Do 4dπ and 5gπ cross in BLi⁷⁺?

An electron in ℝ³ has H = −½Δ − 5/r_A − 3/r_B in atomic units, with A and B fixed R apart. In ξ = (r_A+r_B)/R and η = (r_B−r_A)/R, the level 4dπ has axial angular momentum m = 1, one node in ξ and one node in η, and 5gπ has m = 1, no node in ξ and 3 nodes in η (the names are those of the united atom). Are their energies E(R) ever equal?

Bounds are rounded outwards (lower ones down, upper ones up). The column "apart by at least" and the percentage come from the printed bounds.

4dπ starts from charge 8's 4d as −2 − (1/7)R². 3pπ and 4dπ never cross, so at large R they end at −25/18 (n = 3 on A) and −25/32 (n = 4 on A), 4dπ with parabolic numbers n₁ = 1, n₂ = 1. There it is about −25/32 − 3/R.
5gπ starts from charge 8's 5g as −32/25 − 0.01884R². 2pπ, 3dπ, 4fπ and 5gπ never cross, so at large R they end at −25/8 (n = 2 on A), −25/18 (n = 3 on A), −9/8 (n = 2 on B) and −25/32 (n = 4 on A), 5gπ with parabolic numbers n₁ = 0, n₂ = 2. There it is about −25/32 − 3/R − 36/(5R²).
These series put 4dπ lower at small R and 5gπ lower at large R.

With E = −2p²/R², 2r_Ar_B(H−E) is the sum of X = −∂(ξ²−1)∂ + 1/(ξ²−1) + p²(ξ²−1) − 8Rξ on ξ > 1 and Y = −∂(1−η²)∂ + 1/(1−η²) + p²(1−η²) − 2Rη on |η| < 1. 4dπ pairs X's second eigenvalue α with Y's second β, and 5gπ the lowest with the fourth. As α + β grows with p and vanishes at the level, a level is above a trial energy exactly when its α + β > 0 there. On Laguerre and Legendre series, X and Y are diagonal plus a sum of squares. Dropping the squares beyond a cut gives exact floors under α and β, and zeroing the coefficients beyond it gives ceilings.
At R = 3 and p = 2.7, 4dπ has α ≤ −11.9 and β ≤ 11.2, so α + β ≤ −0.7; 5gπ has α ≥ −22 and β ≥ 24, so α + β ≥ 2. So 4dπ < −2(2.7/3)² < 5gπ.
At R = 5 and p = 4.2, 4dπ has α ≥ −17.6 and β ≥ 18.9, so α + β ≥ 1.3; 5gπ has α ≤ −32.2 and β ≤ 30.2, so α + β ≤ −2. So 5gπ < −2(4.2/5)² < 4dπ.
Hence they cross between 3 and 5. At 5, cuts at N Laguerre and L Legendre terms give:
N | L | 5gπ | 4dπ | apart by at least | time
3 | 5 | [−1.73, −1.45] | [−1.45, −1.35] | overlap | 6 ms
3 | 7 | [−1.564, −1.522] | [−1.372, −1.363] | 0.15 | 6 ms
4 | 9 | [−1.526, −1.525] | [−1.365, −1.364] | 0.16 | 7 ms

Bisecting [3, 5], with cuts that enclose each level to 1/30 of their difference before rounding:
R | 4dπ | 5gπ | lower | N, L (each the larger of the two levels')
4 | [−1.501, −1.499] | [−1.521, −1.520] | 5gπ | 4, 9
3.5 | [−1.584, −1.581] | [−1.496, −1.494] | 4dπ | 4, 8
3.8 | [−1.532, −1.531] | [−1.513, −1.511] | 4dπ | 4, 9
3.9 | [−1.5155, −1.5154] | [−1.5166, −1.5165] | 5gπ | 4, 10
3.85 | [−1.5237, −1.5233] | [−1.5145, −1.5143] | 4dπ | 4, 9
3.88 | [−1.5187, −1.5186] | [−1.5158, −1.5157] | 4dπ | 4, 9
3.89 | [−1.51706, −1.51703] | [−1.51615, −1.51614] | 4dπ | 4, 10
A crossing lies in [3.89, 3.9], a range of 0.26%. The product RE falls as R grows, by the virial theorem, so the energy there is between 3.9×(−1.5155)/3.89 ≥ −1.5194 and 3.89×(−1.517)/3.9 ≤ −1.5131, using long cuts for 4dπ's floor at 3.9 and its ceiling at 3.89.

There, uncertified, 4dπ has kinetic energy 0.902, ⟨ξ⟩ = 1.66 and ⟨η⟩ = −0.10 in its eigenfunctions of X and Y, and 5gπ has 1.684, 1.50 and −0.08, so the slopes differ by 0.782/3.89 ≈ 0.20. Both have m = 1, yet the non-crossing rule fails, because α is a further conserved quantity: about −14.4 for 4dπ and −26.5 for 5gπ.

Since RE falls, on a stretch [x, y] the difference 4dπ − 5gπ is at least (y × 4dπ's floor at y − x × 5gπ's ceiling at x)/y:
on [8.6, 10], (8.6×1.27 − 10×1.08)/10 ≥ 0.0122;
on [6.9, 8.6], (6.9×1.41 − 8.6×1.12)/8.6 ≥ 0.0112;
on [5.6, 6.9], (5.6×1.5 − 6.9×1.21)/6.9 ≥ 0.00739;
on [5, 5.6], (5×1.52 − 5.6×1.31)/5.6 ≥ 0.0471.
That excludes a crossing from 5 to 10.